Three proposed lower bounds for In⁴¹⁺

In atomic units and in the continuum, eight electrons around a fixed charge 49 have H = Σ (pᵢ²/2 − 49/rᵢ) + Σ 1/rᵢⱼ, with 28 pairs. E is the lowest energy.
Test these claims.
(a) 1/rᵢⱼ ≥ 1/(rᵢ + rⱼ) ≥ (1/rᵢ + 1/rⱼ)/4 reduces the nuclear charge by 7/4, and filling shells gives E ≥ −47.25²·(2 + 6/4)/2.
(b) The shells hold 2, 6. Each electron is screened by those in lower shells and by half of the others in its own, so E ≥ −2·48.5²/2 − 6·44.5²/8.
(c) The repulsion is at least the Hartree energy, and so at least its tangent at a cloud with potential 8(1/r − 22/(e^(22r) − 1)), whose self-energy is below 8²·22/7. The screened levels sum to at least −3754.6, so E ≥ −3754.6 − 8²·22/7.

Final and intermediate bounds are rounded outwards (lower ones down, upper ones up) unless marked otherwise, with their coefficients rounded in the safe direction. The gap comes from the printed bounds.

1. A trial state. For this bound, take the filling 1s² 2p⁶, which needn't be the atom's own. Average over determinants and drop exchange. By Newton's theorem each pair repels by at most ⟨1/r⟩ of its later member, so each subshell sees a point charge Z* and can be hydrogenic. Within a nodeless one there is a further factor 1 − C(4n, 2n)/16ⁿ, at most 5/8 for 1s and 0.73 for 2p.
1s²: Z* = 49 − 5/16 = 48.6875, energy −2·48.6875²/2 ≤ −2370.4
2p⁶: Z* = 49 − 2 − 2.5·0.73 = 45.175, energy −6·45.175²/8 ≤ −1530.5
The sum gives E ≤ −3900.9.

2. A bound that holds. The bare shells give −(2401/2)·(2 + 6/4) ≥ −4201.8. Let v = δ/(e^(δr) − 1). Lowering the centrifugal 1/r² to v² + δv makes −49v solvable (Eckart), with levels −(49/n − nδ/2)²/2 for all ℓ < n. Once n²δ ≥ 98 a level counts as 0, which is higher. Their filled sum is at least
S = −(49 − δ/2)² − 3(49/2 − δ)² = −16807/4 + 196δ − 13δ²/4.
A cloud with potential Q(1/r − v) turns p²/2 − 49/r into Q/49 of the screened operator plus 1 − Q/49 of the bare one, and each is filled separately. The kernel (1 − e^(−μr))/r < 1/r is positive definite, and completing its square about a potential u(r)/r with u(0) = 0 gives Σ 1/rᵢⱼ ≥ Σ u(rᵢ)/rᵢ − ½∫(u′² + u″²/μ²)dr − 4μ. For u = Q(1 − rv) the integral term is Q²(δ + δ³/(5μ²))(15 − π²)/36, and (15 − π²)/36 < 1/7. The rows show the best Q from a scan of integers, and one other.
Q = 8, μ = 0.97δ: E ≥ (8/49)S − (41/49)·4201.8 − (64/7 + 64/(35·0.97²) + 8·0.97/2)δ ≥ −4201.8 + 17.03δ − 0.5307δ², at least −4065.2 for δ = 16.
Q = 9, μ = δ: E ≥ (9/49)S − (40/49)·4201.8 − (81/7 + 81/(35·1²) + 8·1/2)δ ≥ −4201.8 + 18.11δ − 0.5970δ², at least −4064.5 for δ = 15.

3. The claims.
(a) comes to about −3907.0, which the bounds here don't decide, though a numerical estimate of E, −3931.3 (uncertified), is below it. The argument fails. The second inequality is reversed: at the radii 1/49 and 4/49 its sides are 9.80 and 15.3.
(b) comes to −3837.5 (rounded down), and is false: the trial state lies at least 63.4 below it. Newton's theorem makes that the most screening, not the least, so the number is an upper bound.
(c) comes to about −3955.7, which the bounds here don't decide. The argument fails. The Hartree energy counts 8²/2 pairs where there are 28, and knows nothing of exchange or correlation. Step 2 pays for that through μ.

Result: −4064.5 ≤ E ≤ −3900.9. The gap is 4.2% of the trial state's total binding, 3900.9.